A decomino in the magnetic field B = 2.5

■ ■ · ·
■ ■ ■ ■
■ ■ ■ ■

These unit squares have the origin at the picture's lower left corner. Bound the lowest eigenvalue λ₁ of the continuum (−i∇ − A)², with curl A = B and hard walls.

Bounds, including that on |A|, are rounded outwards (lower ones down, upper ones up). Percentages come from the printed bounds.

The flux is 2.5×10/2π = 3.98 quanta. Take A = B(−0.6y + 0.9, 0.4x − 0.8).

hull corner | A/B | squared
(0, 0) | (0.9, −0.8) | 1.45
(4, 0) | (0.9, 0.8) | 1.45
(4, 2) | (−0.3, 0.8) | 0.73
(2, 3) | (−0.9, 0) | 0.81
(0, 3) | (−0.9, −0.8) | 1.45

So |A| ≤ 1.21B, and by the triangle inequality no √λₙ moves faster than 1.21 per unit of B. If the bound so carried for level n exceeds Ritz value n − 1, Lehmann–Goerisch restores tight lower bounds below n. Each step thus spends at least one level. At B = 0, where Lehmann–Goerisch starts the chain from Liu's bound on a higher level, 2.5402 ≤ λ₁ ≤ 2.5404. Each row carries one bound to the next field, checks it against the Ritz value below it, and encloses λ₁ there.

at the old B | new B | carried bound | Ritz | λ₁
λ₃₁ ≥ 48.06 | 0.02 | (√48.06 − 0.0242)² ≥ 47.72 | λ₃₀ ≤ 45.43 | 2.540 to 2.541
λ₃₀ ≥ 44.94 | 0.04 | (√44.94 − 0.0242)² ≥ 44.61 | λ₂₉ ≤ 43.99 | 2.540 to 2.541
λ₂₆ ≥ 41.39 | 0.06 | (√41.39 − 0.0242)² ≥ 41.07 | λ₂₅ ≤ 40.53 | 2.540 to 2.541
λ₂₅ ≥ 39.86 | 0.08 | (√39.86 − 0.0242)² ≥ 39.55 | λ₂₄ ≤ 38.66 | 2.540 to 2.542
λ₂₄ ≥ 38.23 | 0.1 | (√38.23 − 0.0242)² ≥ 37.93 | λ₂₃ ≤ 37.10 | 2.541 to 2.542
λ₂₃ ≥ 36.78 | 0.16 | (√36.78 − 0.0726)² ≥ 35.90 | λ₂₂ ≤ 35.18 | 2.543 to 2.544
λ₂₂ ≥ 34.95 | 0.24 | (√34.95 − 0.0968)² ≥ 33.81 | λ₂₁ ≤ 32.85 | 2.547 to 2.548
λ₂₁ ≥ 32.59 | 0.26 | (√32.59 − 0.0242)² ≥ 32.31 | λ₂₀ ≤ 31.74 | 2.548 to 2.549
λ₂₀ ≥ 31.49 | 0.3 | (√31.49 − 0.0484)² ≥ 30.94 | λ₁₉ ≤ 30.41 | 2.551 to 2.552
λ₁₉ ≥ 30.16 | 0.34 | (√30.16 − 0.0484)² ≥ 29.63 | λ₁₈ ≤ 29.20 | 2.554 to 2.555
λ₁₈ ≥ 28.99 | 0.42 | (√28.99 − 0.0968)² ≥ 27.95 | λ₁₇ ≤ 27.59 | 2.562 to 2.563
λ₁₇ ≥ 27.45 | 0.54 | (√27.45 − 0.1452)² ≥ 25.94 | λ₁₆ ≤ 25.66 | 2.576 to 2.577
λ₁₆ ≥ 25.46 | 0.56 | (√25.46 − 0.0242)² ≥ 25.21 | λ₁₅ ≤ 24.87 | 2.579 to 2.580
λ₁₅ ≥ 24.76 | 0.64 | (√24.76 − 0.0968)² ≥ 23.80 | λ₁₄ ≤ 23.55 | 2.590 to 2.592
λ₁₄ ≥ 23.41 | 0.7 | (√23.41 − 0.0726)² ≥ 22.71 | λ₁₃ ≤ 22.48 | 2.600 to 2.601
λ₁₃ ≥ 22.29 | 0.82 | (√22.29 − 0.1452)² ≥ 20.94 | λ₁₂ ≤ 20.71 | 2.623 to 2.624
λ₁₂ ≥ 20.66 | 0.92 | (√20.66 − 0.121)² ≥ 19.57 | λ₁₁ ≤ 19.39 | 2.644 to 2.645
λ₁₁ ≥ 19.31 | 1.14 | (√19.31 − 0.2662)² ≥ 17.04 | λ₁₀ ≤ 16.95 | 2.700 to 2.701
λ₁₀ ≥ 16.89 | 1.24 | (√16.89 − 0.121)² ≥ 15.91 | λ₉ ≤ 15.82 | 2.728 to 2.730
λ₉ ≥ 15.72 | 1.38 | (√15.72 − 0.1694)² ≥ 14.40 | λ₈ ≤ 14.27 | 2.773 to 2.774
λ₈ ≥ 14.24 | 1.56 | (√14.24 − 0.2178)² ≥ 12.64 | λ₇ ≤ 12.52 | 2.837 to 2.838
λ₇ ≥ 12.50 | 1.7 | (√12.50 − 0.1694)² ≥ 11.33 | λ₆ ≤ 11.20 | 2.891 to 2.892
λ₆ ≥ 11.18 | 1.8 | (√11.18 − 0.121)² ≥ 10.38 | λ₅ ≤ 10.31 | 2.933 to 2.934
λ₅ ≥ 10.21 | 2.08 | (√10.21 − 0.3388)² ≥ 8.159 | λ₄ ≤ 8.063 | 3.060 to 3.061
λ₄ ≥ 8.059 | 2.4 | (√8.059 − 0.3872)² ≥ 6.010 | λ₃ ≤ 5.934 | 3.226 to 3.227
λ₃ ≥ 5.924 | 2.5 | (√5.924 − 0.121)² ≥ 5.349 | λ₂ ≤ 4.406 | 3.28170 to 3.28201

After 26 steps with 756 quintic functions (8.6 s), 3.28170 ≤ λ₁ ≤ 3.28201, a width of 0.042% of the magnetic shift, which is about 3.28201 − 2.5402 = 0.74181. Also 4.404 ≤ λ₂ ≤ 4.406. The Landau bound λ₁ ≥ B reaches 76% of λ₁, and the diamagnetic bound, which is the field-free 2.5402, reaches 77%. Uncertified, the field-free state has the position covariance C ≈ [0.471, −0.097; −0.097, 0.245], so its shift B² det C/tr C ≈ 0.925 in the best linear gauge is 1.25 times the true one.